Resonant atoms and molecules on the zigzag chain at filling 1

Each site of the infinite zigzag chain (short bonds join i to i + 1, and long bonds i to i + 2) holds any number of atoms a and molecules b, with n = n_a + 2n_b. A site has 2 short bonds and 2 long bonds.
H = −Σ_short K_ij − ½ Σ_long K_ij + Σ u_i, with K_ij = a_i†a_j + ½b_i†b_j + h.c. and u = (3/2)n(n − 1) − (3/2)n_b − ¾(b†a² + h.c.).
Bound e, the lowest energy per site at mean density ⟨n⟩ = 1.

Bounds and percentage ranges are rounded outwards (lower ends down, upper ends up). Gaps and other percentages come from the printed numbers.

Anderson's bound writes H as a sum of overlapping cluster Hamiltonians h, each at least its lowest level. A chemical potential handles the density: replacing u by v = u + 0.5n shifts e by 0.5. Each h conserves N = Σ n, so small N can be diagonalized (levels at or near the minimum are rounded down, to certified floors). For the tail of large N, h is bounded by a sum of one-site floors, since ±K_ij ≤ n_i + n_j, and b†a² + h.c. ≤ 4n_b + ¼n_a(n_a − 1) gives u ≥ −(57/16)n + (21/16)n².
A short bond has h = −K₁₂ + (1/3)(v₁ + v₂). On |b, 0⟩, |a, a⟩, |a², 0⟩ (symmetrized) it is [1/3, 0, −¼√2; 0, 1/3, −2; −¼√2, −2, 4/3]. For N = 0…5 the lowest levels are 0, −0.833, −1.2584, −1.253, −0.808, 0.088, and none is below 1.442 from there to N = 8. For whole n the floor is 0.4375n² − (97/48)n ≥ 2n − 55/6 on each end, so h ≥ 2N − 55/3, which is at least −0.3334 from N = 9 on.
A long bond has 1/2 times the h of a short bond.
So e ≥ −0.5 − 1.2584 − 0.6292 ≥ −2.388.

Trial states bound e from above. The best Gutzwiller product of one-site states that was found has probabilities P(0), P(1), … ≈ 0.272, 0.491, 0.205, 0.030, 0.002, <0.001, … with |⟨a⟩| = 0.95 and |⟨b⟩| = 0.10. From its unrounded amplitudes, on-site energy 0.7721 and hopping −2.7216 give e ≤ −1.949. Products of clusters of 2 sites, holding 1/2 of the short bonds, give −1.964. Matrix-product states of bond dimension 2, 4, 8 and 12 give −2.021, −2.033, −2.034 and −2.035.

In the table, a cluster's bonds first have equal weights within a class, each with its share of its ends. Then each u, n and bond gets its own weight. The chemical potential is optimized for every entry. Sectors up to the listed N are certified one by one, on symmetric states, which hold the lowest level by Perron–Frobenius. Gaps from the reweighted bounds to −2.035 are relative to T = 2.74, the size of the hopping energy in the matrix-product state.
clusters | sites | N ≤ | states in the largest sector | e ≥ (equal) | e ≥ (reweighted) | gap | seconds
bonds | 2, 2 | 18 | 195 | −2.388 | −2.388 | 13% | 0.3
pairs of adjacent bonds of one class | 3, 3 | 14 | 1124 | −2.233 | −2.229 | 7.1% | 0.7
triangles | 3 | 14 | 1124 | −2.226 | −2.226 | 7.0% | 0.3
two triangles on one bond | 4 | 18 | 26776 | −2.155 | −2.153 | 4.3% | 5

Once averaged over the lattice's symmetries, a state has the same ⟨n⟩, ⟨u⟩ and ⟨K⟩ throughout each class, and reweighting exploits that. The optimum of the equally weighted two triangles on one bond has these uncertified averages:
part | averages | its best share of the class's u or K
α: 2 sites of degree 2 | ⟨n⟩ = 1.00, ⟨u⟩ = 0.624 | 0.29
β: 2 sites of degree 3 | ⟨n⟩ = 1.00, ⟨u⟩ = 0.661 | 0.71
2 short bonds α–β | ⟨K⟩ = 1.87 | 0.52
2 long bonds α–β | ⟨K⟩ = 1.86 | 1.00
1 short bond β–β | ⟨K⟩ = 1.87 | 0.48
After reweighting, ⟨u⟩ = 0.648 on sites, ⟨K⟩ = 1.87 on short bonds and ⟨K⟩ = 1.87 on long bonds. Leaving the weights of n, of u or of the bonds unoptimized gives −2.153, −2.155 or −2.154. With all weights free, also making equivalent sites agree on every P(n) up to n = 4 gives −2.152. At the reweighted optimum (−2.153) the 4-site cluster has N = 4, and P(n) ≈ 0.244, 0.532, 0.206, 0.018, <0.001, … on a site of degree 3, against 0.257, 0.513, 0.205, 0.024, 0.001, <0.001, … in the matrix-product state. Thus −2.152 ≤ e ≤ −2.035, and the Gutzwiller bound is too high by 3.1% to 7.5% of T.

With the hopping scaled by s, using reweighted triangles:
s | e ≥ | Gutzwiller e ≤
1/4 | −0.286 | −0.162
1/2 | −0.867 | −0.667
3/4 | −1.529 | −1.284
5/4 | −2.940 | −2.640
3/2 | −3.664 | −3.345
2 | −5.129 | −4.783
As e is concave in s, the true hopping energy at s = 1 is at least (−5.129 + 2.035)/1 = −3.094 and at most (−2.035 + 0.867)/0.5 = −2.336.